Testing a bound from the variance for a sextic single well

(a) A particle on the line has H = −d²/dx² + V with V = 2x⁶ − x²/2 − 4x (ħ²/2m = 1). E₀ is its lowest energy. The state ψ = φ = e^(−3x²/2) has mean energy η and variance σ². Let C = η − σ²/6, which is Temple's formula with the gap above φ in the harmonic problem whose lowest state is φ. Prove or refute the claim E₀ ≥ C.
(b) As in (a), with V = 2x⁶ − 2x² − 4x.
(c) As in (a), with V = 2x⁶ − 4x² − 4x.

Bounds are rounded outwards (lower ones down, upper ones up), and in the proof C is rounded towards E₀. Percentages come from the rounded numbers as printed.

(a) For ψ = φ = e^(−3x²/2), (H − 2)ψ = (2x⁶ − 19x²/2 − 4x + 1)φ. Averaging over the normalized φ², x is Gaussian with mean 0 and variance 1/6, so ⟨x⟩ = 0, ⟨x²⟩ = 1/6, ⟨x³⟩ = 0, ⟨x⁴⟩ = 1/12, ⟨x⁶⟩ = 5/72, ⟨x⁷⟩ = 0, ⟨x⁸⟩ = 35/432 and ⟨x¹²⟩ = 385/1728. Then
  (ψ, (H − 2)ψ) = ⟨2x⁶ − 19x²/2 − 4x + 1⟩ = 5/36 − 19/12 + 1 = −4/9
  ‖(H − 2)ψ‖² = ⟨4x¹² − 38x⁸ − 16x⁷ + 4x⁶ + 361x⁴/4 + 76x³ − 3x² − 8x + 1⟩ = 385/432 − 665/216 + 5/18 + 361/48 − 1/2 + 1 = 55/9
so η = 2 − 4/9 = 14/9 and σ² = 55/9 − (4/9)² = 479/81. So C = 14/9 − (479/81)/6 = 277/486 > 0.56. Temple's inequality would need a proof that the rest of the spectrum lies above 14/9 + 6 = 68/9.

Take ψ = φ = e^(−3(x − 1/2)²/2), so that ψ′/φ = 3/2 − 3x. Averaging over the normalized φ², x is Gaussian with mean 1/2 and variance 1/6, so ⟨x⟩ = 1/2, ⟨x²⟩ = 5/12 and ⟨x⁶⟩ = 319/576. Then
  kinetic = ⟨9x² − 9x + 9/4⟩ = 15/4 − 9/2 + 9/4 = 3/2
  potential = ⟨2x⁶ − x²/2 − 4x⟩ = 319/288 − 5/24 − 2 = −317/288
and E₀ ≤ 3/2 − 317/288 = 115/288 < 0.40. That is less than C, so the claim is false.

A valid lower bound. For real W(x), integrating ‖ψ′ + Wψ‖² by parts gives H = A†A + U, with A = d/dx + W and U = V + W′ − W². As A†A ≥ 0, E₀ ≥ inf U, and a number lies under U if the difference can be written with no negative term. With W = bx² + a, U = 2x⁶ − b²x⁴ − (2ab + 1/2)x² + (2b − 4)x − a², and inf U is largest near a = −0.616 and b = 1.93. For W = 2x² − 2/3,
  W′ = 4x and W² = 4x⁴ − 8x²/3 + 4/9
  U = 2x⁶ − 4x⁴ + 13x²/6 − 4/9
  U + 4/9 = 2x⁶ − 4x⁴ + 13x²/6 = 2x²(x² − 1)² + x²/6 ≥ 0
so E₀ ≥ −4/9 > −0.45.

So −0.45 ≤ E₀ ≤ 0.40, a gap of 27% of the zero-point energy (3.19). Numerically (uncertified) E₀ ≈ 0.175. On the same scale the lower bound misses it by 20%, and the upper by 7.1%. C ≈ 0.570 lies above the numerical E₀ by 12% of that scale. The next level is near 4.91, against η ≈ 1.56.

(b) For ψ = φ = e^(−3x²/2), (H − 1)ψ = (2x⁶ − 11x² − 4x + 2)φ. Averaging over the normalized φ², x is Gaussian with mean 0 and variance 1/6, so ⟨x⟩ = 0, ⟨x²⟩ = 1/6, ⟨x³⟩ = 0, ⟨x⁴⟩ = 1/12, ⟨x⁶⟩ = 5/72, ⟨x⁷⟩ = 0, ⟨x⁸⟩ = 35/432 and ⟨x¹²⟩ = 385/1728. Then
  (ψ, (H − 1)ψ) = ⟨2x⁶ − 11x² − 4x + 2⟩ = 5/36 − 11/6 + 2 = 11/36
  ‖(H − 1)ψ‖² = ⟨4x¹² − 44x⁸ − 16x⁷ + 8x⁶ + 121x⁴ + 88x³ − 28x² − 16x + 4⟩ = 385/432 − 385/108 + 5/9 + 121/12 − 14/3 + 4 = 1051/144
so η = 1 + 11/36 = 47/36 and σ² = 1051/144 − (11/36)² = 4669/648. So C = 47/36 − (4669/648)/6 = 407/3888 > 0.10. Temple's inequality would need a proof that the rest of the spectrum lies above 47/36 + 6 = 263/36.

Take ψ = φ = e^(−3(x − 1/2)²/2), so that ψ′/φ = 3/2 − 3x. Averaging over the normalized φ², x is Gaussian with mean 1/2 and variance 1/6, so ⟨x⟩ = 1/2, ⟨x²⟩ = 5/12 and ⟨x⁶⟩ = 319/576. Then
  kinetic = ⟨9x² − 9x + 9/4⟩ = 15/4 − 9/2 + 9/4 = 3/2
  potential = ⟨2x⁶ − 2x² − 4x⟩ = 319/288 − 5/6 − 2 = −497/288
and E₀ ≤ 3/2 − 497/288 = −65/288 < −0.22. That is less than C, so the claim is false.

A valid lower bound. With W = kx³ + bx² + a, U = (2 − k²)x⁶ − 2bkx⁵ − b²x⁴ − 2akx³ + (−2ab + 3k − 2)x² + (2b − 4)x − a², and inf U is largest near a = −0.804, b = 1.37 and k = 0.624. For W = 2x³/3 + 5x²/4 − 3/4,
  W′ = 2x² + 5x/2 and W² = 4x⁶/9 + 5x⁵/3 + 25x⁴/16 − x³ − 15x²/8 + 9/16
  U = 14x⁶/9 − 5x⁵/3 − 25x⁴/16 + x³ + 15x²/8 − 3x/2 − 9/16
  U + 31/36 = (x − 1)²[(14/9)(x² + 13x/28 − 3/8)² + (169/414)(x − 23/52)² + 1499x²/7728] ≥ 0
so E₀ ≥ −31/36 > −0.87.

So −0.87 ≤ E₀ ≤ −0.22, a gap of 18% of the zero-point energy (3.64). Numerically (uncertified) E₀ ≈ −0.522. On the same scale the lower bound misses it by 9.6%, and the upper by 8.3%. C ≈ 0.105 lies above the numerical E₀ by 17% of that scale. The next level is near 4.14, against η ≈ 1.31.

(c) For ψ = φ = e^(−3x²/2), (H − 1)ψ = (2x⁶ − 13x² − 4x + 2)φ. Averaging over the normalized φ², x is Gaussian with mean 0 and variance 1/6, so ⟨x⟩ = 0, ⟨x²⟩ = 1/6, ⟨x³⟩ = 0, ⟨x⁴⟩ = 1/12, ⟨x⁶⟩ = 5/72, ⟨x⁷⟩ = 0, ⟨x⁸⟩ = 35/432 and ⟨x¹²⟩ = 385/1728. Then
  (ψ, (H − 1)ψ) = ⟨2x⁶ − 13x² − 4x + 2⟩ = 5/36 − 13/6 + 2 = −1/36
  ‖(H − 1)ψ‖² = ⟨4x¹² − 52x⁸ − 16x⁷ + 8x⁶ + 169x⁴ + 104x³ − 36x² − 16x + 4⟩ = 385/432 − 455/108 + 5/9 + 169/12 − 6 + 4 = 4025/432
so η = 1 − 1/36 = 35/36 and σ² = 4025/432 − (1/36)² = 6037/648. So C = 35/36 − (6037/648)/6 = −2257/3888 > −0.59. Temple's inequality would need a proof that the rest of the spectrum lies above 35/36 + 6 = 251/36.

Take ψ = φ = e^(−2(x − 3/4)²), so that ψ′/φ = 3 − 4x. Averaging over the normalized φ², x is Gaussian with mean 3/4 and variance 1/8, so ⟨x⟩ = 3/4, ⟨x²⟩ = 11/16 and ⟨x⁶⟩ = 4899/4096. Then
  kinetic = ⟨16x² − 24x + 9⟩ = 11 − 18 + 9 = 2
  potential = ⟨2x⁶ − 4x² − 4x⟩ = 4899/2048 − 11/4 − 3 = −6877/2048
and E₀ ≤ 2 − 6877/2048 = −2781/2048 < −1.35. That is less than C, so the claim is false.

A valid lower bound. With W = bx² + a, U = 2x⁶ − b²x⁴ − (2ab + 4)x² + (2b − 4)x − a², and inf U is largest near a = −1.50 and b = 2.00. For W = 2x² − 3/2,
  W′ = 4x and W² = 4x⁴ − 6x² + 9/4
  U = 2x⁶ − 4x⁴ + 2x² − 9/4
  U + 9/4 = 2x⁶ − 4x⁴ + 2x² = 2x²(x² − 1)² ≥ 0
so E₀ ≥ −9/4 = −2.25.

So −2.25 ≤ E₀ ≤ −1.35, a gap of 21% of the zero-point energy (4.32). Numerically (uncertified) E₀ ≈ −1.678. On the same scale the lower bound misses it by 13%, and the upper by 7.6%. C ≈ −0.581 lies above the numerical E₀ by 25% of that scale. The next level is near 3.12, against η ≈ 0.972.